A two-dimensional exciton with Rashba coupling in both bands

In effective atomic units, H = ½p² + 1.5(σ_xp_y − σ_yp_x) − 0.4(τ_xp_y − τ_yp_x) − 1/r describes the relative motion at zero total momentum, with Pauli matrices σ and τ for the two carriers and no exchange. Enclose E, the second level with J_z = L_z + (σ_z + τ_z)/2 = 0 and even parity under x → −x combined with σ_xτ_x, in the 2D continuum.

Bounds are rounded outwards (lower ones down, upper ones up), and each ε up to which W ≥ 0 is proved is rounded down. Gaps and percentages come from the printed numbers.

The mirror parity makes the two helicities equal, so the couplings add. Without the attraction, H₀ has in this sector the lowest band ½p² − √((1.1p_y)² + (1.1p_x)²). Its minimum is at |p| = 1.1, where the energy is E₀ = −1.1²/2 = −0.605. Below, a label (m, spin) stands for its normalized projection on the mirror sector, so that m = 0 with ↑↓ has the spinor (|↑↓⟩ + |↓↑⟩)/√2.

Giving 0.185p² to the attraction puts its second level in this sector, n = 3/2, at −(2/9)/0.37. Then the band of H₀ − 0.185p² starts at −1.1²/1.26 = −121/126. Together, E ≥ −1.5610.

To prove E ≥ ε, show that H − ε has at most one negative eigenvalue. For a share t of the kinetic energy, write H − ε = [t(p² + λ²)/2 − 1/r] + W. The bracket is diagonal in the Sturmians, which are Coulomb functions with the common exponent λ and ⟨1/r⟩ = 1. Its entries are tλn − 1, with n = radial nodes + |m| + ½, so only the first few are negative. If W ≥ 0, then W ≥ WP(PWP)⁻¹PW for any projector P (Aronszajn), and with P on a few Sturmians that leaves a finite matrix.

Now P takes all Sturmians with n ≤ N. The upper bound is Rayleigh–Ritz's in the same shells, with its own λ, and both are checked in interval arithmetic.
N | functions | λ | t | lower | upper | gap/binding | seconds, given λ
3/2 | 3 | 1.4 | 0.35 | −1.28 | −0.22 | 3.0 | 0.008
5/2 | 5 | 1.5 | 0.26 | −1.12 | −0.77 | 0.98 | 0.008
9/2 | 9 | 1.5 | 0.204 | −0.991 | −0.934 | 0.16 | 0.009
13/2 | 13 | 1.5 | 0.19 | −0.9654 | −0.9579 | 0.021 | 0.008
19/2 | 19 | 1.5 | 0.19 | −0.96164 | −0.96140 | 6.7e-4 | 0.008
27/2 | 27 | 1.5 | 0.19 | −0.96153373 | −0.9615319 | 5.1e-6 | 0.008
39/2 | 39 | 1.5 | 0.19 | −0.96153298226 | −0.96153298137 | 2.5e-9 | 0.009
The binding energy obeys 0.35653298137 ≤ E₀ − E ≤ 0.35653298226, and relative gaps use its lower end. The earlier lower bound falls short of the best upper one by 168% (shared kinetic energy).

At N = 19/2 and λ = 1.5, a small t leaves more Sturmians with tλn < 1, and a large t makes W ≥ 0 fail sooner:
t | 1/(tλ) | W ≥ 0 is proved up to ε = | lower
0.02 | 33.3 | −0.6399 | none found
0.05 | 13.3 | −0.6931 | none found
0.1 | 6.67 | −0.7848 | −0.96253
0.19 | 3.51 | −0.9607 | −0.96164
0.38 | 1.75 | −1.4034 | −1.404

The best Ritz function's moments (uncertified) are ⟨1/r⟩ ≈ 0.614, ⟨r⟩ ≈ 2.22, ⟨σ_xp_y − σ_yp_x⟩ ≈ −1.19, ⟨τ_xp_y − τ_yp_x⟩ ≈ −1.19 and ⟨σ·τ⟩ ≈ 1.00. The weights of abs(m) = 0 and 1 are 0.5409 and 0.4591.

Other levels, bounded the same way:
sector | level | lower | upper | level − E ≥ | ≤
J_z = 0, odd mirror parity | 1 | −4.77745 | −4.77744 | −3.81592 | −3.81590
J_z = 1 | 1 | −4.19482 | −4.19481 | −3.23329 | −3.23327
J_z = 2 | 1 | −2.55273 | −2.55272 | −1.59120 | −1.59118
J_z = 0, even mirror parity | 1 | −3.05007 | −3.05004 | −2.08854 | −2.08850

Varying a factor on the coupling:
factor | E₀ | binding at least | at most
0.3 | −0.05445 | 0.25875 | 0.25876
0.7 | −0.2965 | 0.32195 | 0.32197
1 | −0.605 | 0.35653 | 0.35654
1.4 | −1.186 | 0.38934 | 0.38935